Sum-rule bounds on the frontier π polarizability of trans-stilbene

trans-Stilbene, C₁₄H₁₂, has the SMILES C(=C/c1ccccc1)\c1ccccc1, whose order numbers its heavy atoms. It is held planar, with these (y, z) in Å and their images under (y, z) → (−y, −z): C1 (−0.45, −0.50), C3 (0.19, 1.94), C4 (1.28, 2.83), C5 (1.09, 4.21), C6 (−0.20, 4.74), C7 (−1.30, 3.87), C8 (−1.11, 2.50). Hydrogens lie on the outer bisectors, with C–H = 1.09 Å. Ĥ is the Coulomb Hamiltonian of 8 of its 14 valence π electrons (88 electrons in all are frozen) in 9 orbitals: π₄² π₅² π₆² π₇² of Hartree–Fock (RHF) in 6-31G, and the lowest 5 of the 7 virtual π combinations closest to the STO-3G space. Its rounded integrals define a finite-basis problem, not the continuum one. Energies are in Eh, with totals counted from E(RHF) = −536.949 Eh. The Fock levels are π₄ −0.348, π₅ −0.338, π₆ −0.338, π₇ −0.272 (16% each on C1 and C2), π₈ 0.151 (16% each on C1 and C2), π₉ 0.237, π₁₀ 0.237, π₁₁ 0.245 (17% each on C3 and C9) and π₁₂ 0.344 (23% each on C1 and C2). Percentages are uncertified weights of orbitals on atoms and, below, of vectors in excitations i → a of the RHF determinant (only the largest are listed).

ψ is the lowest of 2676 ¹Ag states (in C₂h). An excited state n, at ω above it, has strength s = |⟨n|Z|ψ⟩|², where Z sums the electrons' coordinates. Bound α_zz = 2Σs/ω, and likewise α_yy, in atomic units, from the sums m_k = Σsωᵏ, which are expectation values in ψ, and a sharp floor under ω. Bounds are rounded outwards. Widths are taken from the printed bounds; other table entries, intermediate steps and diagnostics use unrounded values.

Z takes ψ into 2616 excited ¹Bu states, as 57% π₇ → π₈, 13% π₅ → π₁₀ and 13% π₆ → π₉. The lowest (90% π₇ → π₈) has ω ≥ Δ = 0.285. Both ψ and Δ come from an untimed diagonalization, and are then verified. The sums are m₀ = 16.8222, m₁ = 5.97261, m₂ = 2.34747 and m₃ = 1.07505. Putting every ω at Δ gives Unsöld's α_zz ≤ 2m₀/Δ = 33.644/0.285 ≈ 119. The mean is a₁ = m₁/m₀ = 0.35504, so by convexity α_zz ≥ 33.644/0.35504 ≈ 94.7. With the variance b₁² = m₂/m₀ − a₁² ≈ 0.01349, the worst case is a 2×2 matrix with elements a₁, b₁ and a* that has one level at Δ. That needs a* = 0.285 + 0.01349/(0.35504 − 0.285) ≈ 0.4776, so α_zz ≤ 33.644/(0.35504 − 0.01349/0.4776) ≈ 103.0. From m₃ the true element is a₂ ≈ 0.7096, and 33.644/(0.35504 − 0.01349/0.7096) ≈ 100.1 is a lower bound again. In general the sums through m_2k fix k Lanczos steps, and α_zz = 2m₀/(a₁ − b₁²/(a₂ − b₂²/…)). As the derivatives of 1/ω alternate in sign, this is too low when cut off after a_k (Gauss), and too high when closed by the a* that puts a pole at Δ (Radau):
k | a_k | b_k | a* | α_zz ≥ | ≤ | width/middle
1 | 0.3550 | 0.1161 | 0.4776 | 94.7 | 103.0 | 8.4%
2 | 0.7096 | 0.3049 | 0.6857 | 100.1 | 101.5 | 1.4%
3 | 0.8358 | 0.3242 | 0.9851 | 101.18 | 101.38 | 0.20%
4 | 1.207 | 0.4025 | 1.014 | 101.337 | 101.365 | 0.028%

The 4 steps take 23 ms. At k = 2, Gauss puts the rounded strengths 15.45 at 0.320 and 1.38 at 0.744, and Radau 10.69 at 0.285, 5.86 at 0.452 and 0.28 at 1.014. The uncertified spectrum's main lines are 10.2 at 0.285 (90% π₇ → π₈), 2.45 at 0.401 (30% π₆ → π₉) and 1.83 at 0.439 (38% π₇ → π₁₂). Radau's pole at Δ gives 74% of its bound, and the real level 71% of α_zz. The upper side has 8.7% of the unrounded slack. The oscillator strengths sum to 2m₁ = 11.9, against 8 active electrons, and Kirkwood's continuum formula 4m₀²/8 = 141.5 is no lower bound here: it exceeds the upper one.

Y takes ψ into 2616 excited ¹Bu states, as 22% π₅ → π₁₁, 22% π₄ → π₁₀ and 18% π₇ → π₉. The lowest (90% π₇ → π₈) has ω ≥ Δ = 0.285. Here m₀ = 8.891, so α_yy ≤ 17.78/0.285 ≈ 62.4, and then:
k | a_k | b_k | a* | α_yy ≥ | ≤ | width/middle
1 | 0.4462 | 0.06535 | 0.3115 | 39.8 | 41.2 | 3.5%
2 | 0.6295 | 0.2623 | 0.5014 | 40.46 | 40.64 | 0.44%
3 | 0.9345 | 0.3353 | 0.5447 | 40.546 | 40.574 | 0.069%

By each table's last row, the difference α_zz − α_yy lies in [60.763, 60.819], and its sign is settled at k = 1. At a frequency ν < 0.285, 2/ω becomes 1/(ω − ν) + 1/(ω + ν). At k = 4, the ν² coefficient of α_zz lies in [1038.2, 1042.4], and α_zz(ν) in:
ν | k = 1 | k = 2 | k = 4
0.086 | [100, 113] | [107.6, 110.0] | [109.711, 109.780]
0.17 | [122, 153] | [138.1, 147.2] | [145.98, 146.51]
0.26 | [204, 538] | [286, 487] | [438, 477]